Temple and Lehmann bounds for a hollow Gaussian well in the s wave

In the continuum in three dimensions, H = −∇² + V(r) (ħ = 1, mass ½), with V(r) = −60r²e^(−r²). Bound the lowest level E with ℓ = 0, using N-term polynomials in r times r e^(−1.5r) or in r² times r e^(−0.6r²) as reduced radial functions. Errors are relative to the binding energy.

Bounds are rounded outwards (lower ones down, upper ones up), and Temple's parameter ρ is rounded down. Errors and the gap come from the printed numbers.

Temple's bound, E ≥ ⟨H⟩ − σ²/(ρ − ⟨H⟩) with σ² = ⟨H²⟩ − ⟨H⟩², follows from (H − E)(H − ρ) ≥ 0. It needs a ρ above ⟨H⟩ and no higher than the rest of this sector's spectrum. Interval arithmetic shows V ≥ −0.05 − 29.96236704 sech²(0.53r). That Pöschl–Teller potential, a constant plus α²s(s − 1)/sinh²(αr) − α²b(b + 1) sech²(αr) with α = 0.53, s = 1 and b = 9.84, adds −α²(b − s − 2n)² to that constant for n nodes. It therefore has its second level at −0.05 − (0.53·6.84)² ≈ −13.192, so take ρ = −13.2. For reference, node counting gives −16.0466 < E < −16.0465. The tables give the N-term Ritz upper bound, that state's variance and Temple bound, and Lehmann's lower bound. Brackets give errors from the middle of the node count's interval.

For u = r e^(−1.5r), Hu/u = 3/r − 2.25 − 60r²e^(−r²). ⟨1/r⟩ = 3/2 = 1.5 and ⟨r²e^(−r²)⟩ ≈ 0.240071, so ⟨H⟩ ≈ −12.1543. The square is 9/r² − 13.5/r + 5.0625 − 360r e^(−r²) + 270r²e^(−r²) + 3600r⁴e^(−2r²), so ⟨H²⟩ ≈ 40.500 − 20.250 + 5.063 − 106.377 + 64.819 + 252.504 ≈ 236.26 and σ² ≈ 88.53. As ⟨H⟩ isn't below ρ, there is no lower bound yet.
With u normalized and ru added, the matrices of 1, H and H² are S ≈ [[1, 1], [1, 1.33333]], H ≈ [[−12.1543, −13.1025], [−13.1025, −14.2319]] and G ≈ [[236.259, 204.205], [204.205, 225.198]]. From the unrounded entries, Ritz's equation is λ² + 12.6980λ + 3.91151 ≈ 0.
N | Ritz | its σ² | its Temple bound | Lehmann
1 | −12.1 (25%) | 88.5 | none | none
2 | −12.3 (23%) | 66.4 | none | none
3 | −14.536 (9.4%) | 36.93 | −42.2 (163%) | −40.1 (150%)
4 | −15.076 (6.0%) | 65.8 | −50.2 (213%) | −36.7 (129%)
6 | −15.43 (3.8%) | 18.1 | −23.6 (47%) | −21.6 (35%)
8 | −15.85 (1.2%) | 29.4 | −27.0 (68%) | −19.8 (23%)
At N = 8 (1.2 s), the Ritz state's innermost 1% of probability carries 82% of σ², and its outermost 1% carries 3%.

For u = r e^(−0.6r²), Hu/u = 3.6 − 1.44r² − 60r²e^(−r²). ⟨r²⟩ = 5/4 = 1.25 and ⟨r²e^(−r²)⟩ = 45√66/1331 ≈ 0.274667, so ⟨H⟩ ≈ −14.68002. The square is 12.96 − 10.368r² + 2.0736r⁴ − 432r²e^(−r²) + 172.8r⁴e^(−r²) + 3600r⁴e^(−2r²), so ⟨H²⟩ ≈ 12.9600 − 12.9600 + 5.4000 − 118.6561 + 53.9346 + 302.7476 ≈ 243.426 and σ² ≈ 27.923. Temple subtracts 27.923/1.4800 ≈ 18.87.
Adding r²u gives S ≈ [[1, 1.25], [1.25, 2.60417]], H ≈ [[−14.68, −17.9773], [−17.9773, −26.3559]] and G ≈ [[243.426, 288.838], [288.838, 379.423]]. From the unrounded entries, Ritz's equation is λ² + 18.8562λ + 61.1734 ≈ 0. Lehmann's bound, the best Temple bound in the span, is the root below ρ of det(G − ρH − λ(H − ρS)), here λ² + 35.8529λ + 77.6421 ≈ 0.
N | Ritz | its σ² | its Temple bound | Lehmann
1 | −14.68 (8.5%) | 27.9 | −33.6 (109%) | −33.6 (109%)
2 | −14.692 (8.4%) | 28.35 | −33.7 (110%) | −33.6 (109%)
3 | −15.18 (5.4%) | 19.2 | −24.9 (55%) | −24.6 (53%)
4 | −15.69 (2.2%) | 8.86 | −19.3 (20%) | −19.1 (19%)
6 | −16.017 (0.18%) | 1.28 | −16.48 (2.7%) | −16.46 (2.6%)
8 | −16.029 (0.11%) | 0.933 | −16.36 (2.0%) | −16.35 (1.9%)
At N = 8 (80 ms), the Ritz state's innermost 1% of probability carries 35% of σ², and its outermost 1% carries 8%. The node count's ρ = −5.5 would take Lehmann's bound to −16.109 (0.39%).

With ρ = −13.2, the tables give at best −16.35 ≤ E ≤ −16.029, a gap of 2.0%.